Three strictly correlated electrons in a dot of 16 squares

In the continuous plane, the density ρ is constant on unit squares, listed with their lowest corners: A (1,0) 0.3, B (2,0) 0.15, C (3,0) 0.05, D (0,1) 0.15, E (1,1) 0.3, F (2,1) 0.15, G (3,1) 0.05, H (0,2) 0.15, J (1,2) 0.3, K (2,2) 0.15, L (0,3) 0.15, M (1,3) 0.3, P (2,3) 0.15, Q (3,3) 0.05, R (1,4) 0.3, Y (1,5) 0.3. Pairs at distance d repel with w = 1/√(d² + 1). V is the least mean repulsion of any plan, a joint distribution of the 3 positions with density ρ.

Bounds on V are rounded outwards (lower ones down, upper ones up), and the constant κ is rounded up. Gaps come from the printed numbers.

With ∫rρ = (4.95, 8) and ∫r²ρ = 38.70, the mean d² of a pair is at most (38.70 − 88.5/3) = 9.20, which would need a fixed centre of mass. As w is falling and convex in d², V ≥ 0.939.

A plan on cell centres becomes a continuous one, with the same distances, when all particles slide together across their cells. This one gives V ≤ 1.105:
probability | cells | d² | repulsion, rounded
0.2 | AJY | 4, 25, 9 | 0.4472 + 0.1961 + 0.3162 = 0.9595
0.05 | AKL | 5, 10, 5 | 0.4082 + 0.3015 + 0.4082 = 1.1179
0.05 | AKR | 5, 16, 5 | 0.4082 + 0.2425 + 0.4082 = 1.0589
0.05 | BHP | 8, 9, 5 | 0.3333 + 0.3162 + 0.4082 = 1.0577
0.1 | BJR | 5, 17, 4 | 0.4082 + 0.2357 + 0.4472 = 1.0911
0.05 | CEM | 5, 13, 4 | 0.4082 + 0.2673 + 0.4472 = 1.1227
0.05 | DFM | 4, 5, 5 | 0.4472 + 0.4082 + 0.4082 = 1.2636
0.05 | DGM | 9, 5, 8 | 0.3162 + 0.4082 + 0.3333 = 1.0577
0.05 | DKR | 5, 10, 5 | 0.4082 + 0.3015 + 0.4082 = 1.1179
0.1 | ELP | 5, 5, 4 | 0.4082 + 0.4082 + 0.4472 = 1.2636
0.05 | EMQ | 4, 8, 4 | 0.4472 + 0.3333 + 0.4472 = 1.2277
0.1 | EMY | 4, 16, 4 | 0.4472 + 0.2425 + 0.4472 = 1.1369
0.1 | FHR | 5, 10, 5 | 0.4082 + 0.3015 + 0.4082 = 1.1179

For a lower bound, take any plan and round each coordinate up or down at random, independently and without bias, to a mesh of spacing h. That adds a variance of h²/6 on average, so if w″ ≤ κ the repulsion rises by at most κh²/6 for each pair and axis, or κh² in all. Here w″ peaks at d² = 1.5, and κ = 0.203 suffices. Whatever the plan, each cell's weight goes equally to its corners, giving node occupations m. So for any potential u on the nodes, the rounded plan costs at least the mesh bound, Σmu + min(repulsion − Σu), minimized over all their configurations. For h = 1, with an optimal u rounded:
y = 0, x = 1, 2, 3, 4: m = 0.075, 0.1125, 0.05, 0.0125; u = 0.121, 0.15, 0.097, 0
y = 1, x = 0, 1, 2, 3, 4: m = 0.0375, 0.1875, 0.225, 0.1, 0.025; u = 0.168, 0.292, 0.324, 0.238, 0.097
y = 2, x = 0, 1, 2, 3, 4: m = 0.075, 0.225, 0.225, 0.0875, 0.0125; u = 0.256, 0.437, 0.512, 0.337, 0.168
y = 3, x = 0, 1, 2, 3, 4: m = 0.075, 0.225, 0.225, 0.0875, 0.0125; u = 0.283, 0.472, 0.511, 0.341, 0.168
y = 4, x = 0, 1, 2, 3, 4: m = 0.0375, 0.1875, 0.1875, 0.05, 0.0125; u = 0.195, 0.338, 0.355, 0.234, 0.093
y = 5, x = 1, 2: m = 0.15, 0.15; u = 0.169, 0.175
y = 6, x = 1, 2: m = 0.075, 0.075; u = 0.016, 0.022
Rounded down, Σmu is 0.9341 and the minimum is 0.0866, with particles at (2, 0), (2, 3) and (0, 4).

Finer meshes, with upper bounds from sliding plans across cells of side h (the best of which stands for V in gap/V), give
h | nodes | mesh bound | κh², rounded up | V ≥ | V ≤ | gap/V | time
1 | 28 | 1.020 | 0.203 | 0.817 | 1.105 | 27% | 0.02 s
1/2 | 87 | 1.048 | 0.051 | 0.997 | 1.068 | 6.7% | 0.08 s
1/3 | 178 | 1.053 | 0.023 | 1.030 | 1.062 | 3.0% | 0.5 s
1/4 | 301 | 1.0546 | 0.0127 | 1.0419 | 1.0599 | 1.7% | 3 s

Averages over the finest plan (uncertified):
one electron in | the others' centre | nearest neighbour
A, around (1.5, 0.5) | (1.6, 3.6) | 2.3
B, around (2.5, 0.5) | (1.4, 3.3) | 2.5
C, around (3.5, 0.5) | (1.4, 2.9) | 2.6
D, around (0.5, 1.5) | (2.1, 3.0) | 2.2
E, around (1.5, 1.5) | (1.9, 3.7) | 2.1
F, around (2.5, 1.5) | (1.2, 3.3) | 2.2
G, around (3.5, 1.5) | (1.2, 2.8) | 2.5
H, around (0.5, 2.5) | (2.2, 2.6) | 2.1
J, around (1.5, 2.5) | (1.7, 2.7) | 2.2
K, around (2.5, 2.5) | (1.0, 2.7) | 2.1
L, around (0.5, 3.5) | (2.1, 2.2) | 2.2
M, around (1.5, 3.5) | (1.9, 2.3) | 2.1
P, around (2.5, 3.5) | (1.1, 2.2) | 2.2
Q, around (3.5, 3.5) | (1.2, 2.5) | 2.5
R, around (1.5, 4.5) | (1.7, 1.5) | 2.4
Y, around (1.5, 5.5) | (1.6, 2.0) | 2.7